A moment hierarchy for spins 2 on a dodecahedron

All 20 sites have spin s = 2. H = Σ J Sᵢ·Sⱼ over 30 bonds:
J = 1 on the path 1–2–…–20, 1–8, 1–17, 2–15, 3–7, 4–14, 5–12, 6–10, 9–18, 11–19, 13–20, 16–20
It has 9.5×10¹³ states and 120 site symmetries. Enclose its ground-state energy E₀.

Bounds are rounded outwards (lower ones down, upper ones up), and μ is rounded up. Gaps and percentages come from the printed bounds.

Luttinger–Tisza. The matrix J has det(x − J) = x⁴(x + 2)⁴(x − 1)⁵(x − 3)(x² − 5)³. Its lowest eigenvalue is about −2.2361 (3-fold), so J + μ ⪰ 0 for μ = 2.237. Then H + ½Σ μSᵢ² is a sum of squares, and E₀ ≥ −½Σ μ s(s+1) = −½(20×2.237×6) ≥ −134.22. With s² instead, unentangled states have ⟨H⟩ ≥ −89.48.

Or split H into solvable pieces and their symmetry images, and add up the minima. S(A) sums the spins on the sites A:
  0.5 S₁·S(2,8,17) ≥ −0.5×2×(6 + 1) = −7 [20 images]
Pairs in several pieces get their full J: 2×0.5 = 1 on 1–2 (and pairs equivalent by symmetry). So E₀ ≥ −20×7 = −140.

Matrix-product states of spin 0 keeping 10, 30, 100 and 300 multiplets (90 s) certify E₀ ≤ −98.63, −102.23, −103.97 and −104.97. From below, minimize ⟨H⟩ over moments that obey ⟨O†O⟩ ≥ 0 for O in a growing span of operators, and two commutator conditions that any ground state meets. Quadratics are Sᵢ·Sⱼ, Sᵢ×Sⱼ and the symmetric traceless tensors SᵢᵃSⱼᵇ (also with i = j). Gaps are relative to the best trial energy, −104.97:
  the identity and the 20 spins, which is Luttinger–Tisza with the best μ (5 moments, <0.1 s): E₀ ≥ −134.17, gap 28%
  + quadratics on the 30 bonds (37 moments, <0.1 s): E₀ ≥ −111.42, gap 6.1%
  + quadratics on 90 pairs within distance 2 (127 moments, 0.3 s): E₀ ≥ −111.06, gap 5.8%
  + quadratics on all 190 pairs (200 moments, 0.7 s): E₀ ≥ −109.53, gap 4.3%
  + ⟨[H, Sᵢ·Sⱼ×Sₖ]⟩ = 0 (200 moments, 0.4 s): E₀ ≥ −109.31, gap 4.1%
  + ⟨[O†, [H, O]]⟩ ≥ 0 (200 moments, 1 s): E₀ ≥ −108.57, gap 3.4%
  + Sᵢ(Sⱼ·Sₖ) and Sᵢ·Sⱼ×Sₖ on connected sites (509 moments, 2 s): E₀ ≥ −107.22, gap 2.1%
So −5.361 ≤ E₀/20 ≤ −5.248. Entanglement gains at least −89.48 + 104.97 = 15.49, and the enclosure's width, 2.25, is 15% of that.

The quadratics gain 24.64 in reaching −109.53. That bound falls to −112.10 (10% of the gain lost) without Sᵢ·Sⱼ, falls to −128.59 (77% of the gain lost) without Sᵢ×Sⱼ and falls to −109.59 (under 1% of the gain lost) without the tensors.

Uncertified mean ⟨Sᵢ·Sⱼ⟩ in the last relaxation (trial state in brackets):
  distance 1: −3.57 (−3.50) on 30 pairs like 1–2
  distance 2: 1.25 (1.19) on 60 pairs like 1–3
  distance 3: −1.09 (−1.00) on 60 pairs like 1–4
  distance 4: 2.25 (2.02) on 30 pairs like 1–5
  distance 5: −3.00 (−2.70) on 10 pairs like 1–12
The pieces' gap of 33% arises as the trial state's unrounded correlations give 0.5 S₁·S(2,8,17) ≈ −5.2 against −7.

With ⟨H⟩ at most the trial energy, quadratics and commutators certify that in any ground state ⟨Sᵢ·Sⱼ⟩, averaged over the 60 pairs like 1–3, is in [0.92, 1.39], out of [−6, 4]. Likewise S(S+1) ≤ 28.1, so the total spin is at most 4.